Sharing out the kinetic energy in H₉⁸⁺ as a heptagonal bipyramid

Nuclei 1–7 (charge 1) are at height z = 0, 1.38 from the z axis, at azimuths 0°, 360/7°, …, 2160/7°; nucleus 8 (charge 1) is at (0,0,1.44); nucleus 9 (charge 1) is at (0,0,−1.44). They are held fixed. An electron in ℝ³, at distances r₁, …, r₉ from them, has H = −½Δ − 1/r₁ − … − 1/r₉ in atomic units. How well do fragments of fewer than 9 nuclei bound its ground energy E from below?

Bounds are rounded outwards (lower ones down, upper ones up). Gaps, and the percentages of them closed, come from the printed bounds.

The point group D₇h makes the sites within {1–7} and {8,9} equivalent. The distances are
site | to 1–7 | to 8,9
1 | 1.20 (×2), 2.16 (×2), 2.69 (×2) | 1.99 (×2)
8 | 1.99 (×7) | 2.88

If H is an average of Hamiltonians with charges on fewer sites, E is at least the average of their ground energies, since H's ground state is a trial state for each of these fragments. If each fragment's weight is shared among its images under D₇h, it's enough to match the total charges 7 on {1–7} and 2 on {8,9}. Single atoms do best with charge 9 each and the weights 7/9 and 2/9, which gives E ≥ −40.5. For more sites, a search with linear programs picks weights, and charges in steps of 0.5. Beyond pairs it skips some sets of sites, favouring the most spread out. Pairs are certified in spheroidal coordinates, larger fragments by Birman–Schwinger.

With nearest-neighbour pairs:
−½Δ − 4.5/r₁ − 4.5/r₂ (sites 1.20 apart) ≥ −14.27, weight 5/9
−½Δ − 4.5/r₁ − 4.5/r₈ (sites 1.99 apart) ≥ −12.41, weight 4/9
The charges add up: (5/9)(9) + (4/9)(4.5) = 7 on {1–7}; (4/9)(4.5) = 2 on {8,9}. So E ≥ −(5/9)(14.27) − (4/9)(12.41) ≥ −13.45.

With all pairs:
−½Δ − 4.5/r₁ − 4.5/r₄ (sites 2.69 apart) ≥ −11.81, weight 7/9
−½Δ − 4.5/r₈ − 4.5/r₉ (sites 2.88 apart) ≥ −11.69, weight 2/9
The charges add up: (7/9)(9) = 7 on {1–7}; (2/9)(9) = 2 on {8,9}. So E ≥ −(7/9)(11.81) − (2/9)(11.69) ≥ −11.79.

With triples:
−½Δ − 3/r₁ − 3/r₃ − 3/r₅ (sites 2.16, 2.69, 2.16 apart) ≥ −7.38, weight 2/3
−½Δ − 3/r₁ − 3/r₈ − 3/r₉ (sites 1.99, 1.99, 2.88 apart) ≥ −7.60, weight 1/3
The charges add up: (2/3)(9) + (1/3)(3) = 7 on {1–7}; (1/3)(6) = 2 on {8,9}. So E ≥ −(2/3)(7.38) − (1/3)(7.60) ≥ −7.46.

With quadruples:
−½Δ − 2/r₁ − 2/r₂ − 2.5/r₄ − 2.5/r₆ (sites 1.20, 2.69, 2.16, 2.16, 2.69, 2.16 apart) ≥ −6.32, weight 5/9
−½Δ − 2/r₁ − 2/r₄ − 2/r₈ − 2/r₉ (sites 2.69, 1.99, 1.99, 1.99, 1.99, 2.88 apart) ≥ −5.20, weight 2/9
−½Δ − 2.5/r₁ − 2.5/r₄ − 2.5/r₈ − 2.5/r₉ ≥ −6.95, weight 2/9
The charges add up: (5/9)(9) + (2/9)(4) + (2/9)(5) = 7 on {1–7}; (2/9)(4) + (2/9)(5) = 2 on {8,9}. So E ≥ −(5/9)(6.32) − (2/9)(5.20) − (2/9)(6.95) ≥ −6.22.

All 9 nuclei together, with 20 Sturmian shells each, give −5.4962 ≤ E ≤ −5.4950 in 2.3 s. Gaps are measured from −5.4950.
fragments | site sets tried | lower | gap/(−E) | previous gap closed | added time
atoms | 2 | −40.5 | 637% | – | –
nearest-neighbour pairs | 2 | −13.45 | 145% | 77% | 0.1 s
all pairs | 5 | −11.79 | 115% | 21% | 0.2 s
triples | 4 | −7.46 | 36% | 69% | 8.4 s
quadruples | 5 | −6.22 | 13% | 63% | 16 s

By weight, the chosen pairs are 2.73 apart, against 2.03 over all 36 pairs. Searching again without one pair and its equivalents takes −11.79 to −12.11 for {1,4} and −12.08 for {8,9}. The pair bound lets each fragment choose its own state, with these uncertified moments:
state | ⟨−½Δ⟩ | ⟨1/r⟩ at 1–7 | ⟨1/r⟩ at 8,9
{1,4}, charges 4.5, 4.5 | 10.1 | 2.43 | –
{8,9}, charges 4.5, 4.5 | 10.1 | – | 2.42
all 9 | 0.84 | 0.724 | 0.633
On average they pay 10.1 of kinetic energy for 21.9 of attraction, where the real state pays 0.84 for 6.3.

The nuclei repel by at least 19.05, so the −13.45 from nearest-neighbour pairs, unlike the atoms' bound, puts this geometry above −0.5, the energy of hydrogen and 8 distant bare nuclei.